Proving the ground-state spin of a complete bipartite graph of 4 and 4 sites as the repulsion varies

The eight sites have one orbital each, and the 16 bonds are 4–5, 1–5, 1–6, 1–7, 1–8, 2–5, 2–6, 2–7, 2–8, 3–5, 3–6, 3–7, 3–8, 4–6, 4–7 and 4–8. The Hamiltonian is H = −t Σ hᵢⱼ + Σ εᵢnᵢ + U Σ nᵢ↑nᵢ↓, where hᵢⱼ = Σσ (c†ᵢσ cⱼσ + h.c.) hops along a bond. Here t = 1, so energies are in units of t. The site energy εᵢ is 1 on sites 5, 6, 7 and 8, and 0 elsewhere.

E(S) is the finite model's lowest energy with six electrons and total spin S. Which spin is lowest at each point of 1 ≤ U ≤ 12?

Lower bounds are rounded down, intervals where the spin is proved are rounded inwards, and those that contain a crossing outwards. Percentages come from the printed intervals.

The one-electron levels are −3.531, 0 (three times), 1 (three times) and 4.531, so six free electrons leave an open shell, with four in the three orbitals at 0. Values on a grid prove nothing in between, but each E is a minimum of functions linear in U, and so is concave. It therefore lies above the chord through any two lower bounds, between their points, and below the straight line ⟨H(U)⟩ of any one trial state, whose slope is that state's number of doubly occupied sites. The lower bounds below come from verified Cholesky factorizations (the numbers of multiplets are 1176 for S = 0 and 1512 for S = 1; 9.0 s in all), and the lines from the lowest state at each point, rounded upwards.

U | E(0) ≥ | line above E(0) | E(1) ≥ | line above E(1) | other spins ≥
1 | −5.6846 | −6.9994 + 1.315U | −5.6687 | −7.0145 + 1.3459U | −5.4376
1.2 | −5.4242 | −6.9708 + 1.289U | −5.4016 | −6.9919 + 1.3254U | −5.3210
1.3 | −5.2959 | −6.9543 + 1.2758U | −5.2819 | −5.9917 + 0.5461U | −5.2638
2 | −4.5425 | −5.7911 + 0.6244U | −4.9184 | −5.9048 + 0.4933U | −4.8836
3 | −3.9763 | −5.5102 + 0.5114U | −4.4599 | −5.7354 + 0.4253U | −4.4035
4 | −3.5892 | −4.4199 + 0.2077U | −4.0652 | −5.5267 + 0.3654U | −3.9955
6 | −3.2536 | −4.0634 + 0.135U | −3.4358 | −5.0495 + 0.269U | −3.3705
7.5 | −3.0776 | −3.8411 + 0.1019U | −3.0749 | −4.6842 + 0.2146U | −3.0338
8 | −3.0289 | −3.7751 + 0.0933U | −2.9714 | −4.5663 + 0.1994U | −2.9408
12 | −2.7521 | −3.3658 + 0.0512U | −2.5703 | −3.2346 + 0.0554U | −2.4259

The lines above E(0) from U = 8 and 12 meet at U ≈ 9.722, at a height of −2.8680. The nearest rival chord, under E(1), is at −2.7987 there and clears both ends too, so S = 0 on that whole interval. Between U = 1.3 and 2, the chord under E(1) minus the line −6.9543 + 1.2758U above E(0) goes from 0.01386 to −0.5157, which gives S = 0 from 1.3 up to 1.318. Between U = 6 and 7.5, the chord under E(0) minus the line −5.0495 + 0.269U above E(1) goes from 0.1819 to −0.0456, which gives S = 1 from 6 up to 7.199. The points were chosen one at a time, each near the middle of a long stretch that was still open. Using every interval's chords and the lines from its two ends, they decide this much:

point added | proved | share of the range left open
1 and 12 | S = 0 on (1, 1.01) and (11.22, 12) | 93%
8 | S = 0 on (1, 1.01) and (7.81, 12) | 62%
4 | S = 0 on (1, 1.02) and (7.69, 12); S = 1 on (3.4, 4.68) | 49%
6 | S = 0 on (1, 1.02) and (7.59, 12); S = 1 on (3.4, 7.33) | 24%
2 | S = 0 on (1, 1.02) and (7.59, 12); S = 1 on (1.43, 2.7) and (3.12, 7.33) | 9.9%
3 | S = 0 on (1, 1.02) and (7.59, 12); S = 1 on (1.43, 7.33) | 6.1%
1.2 | S = 0 on (1, 1.23) and (7.59, 12); S = 1 on (1.39, 7.33) | 3.8%
7.5 | S = 0 on (1, 1.23) and (7.49, 12); S = 1 on (1.39, 7.47) | 1.6%
1.3 | S = 0 on (1, 1.318) and (7.486, 12); S = 1 on (1.327, 7.47) | 0.23%

The singlet and the triplet cross somewhere in 1.318 ≤ U ≤ 1.327. At U = 1.3 their lines' slopes are 1.2758 and 0.5461, so raising U favours the triplet. The triplet and the singlet cross somewhere in 7.470 ≤ U ≤ 7.486. At U = 7.5 their lines' slopes are 0.2146 and 0.1019, so raising U favours the singlet.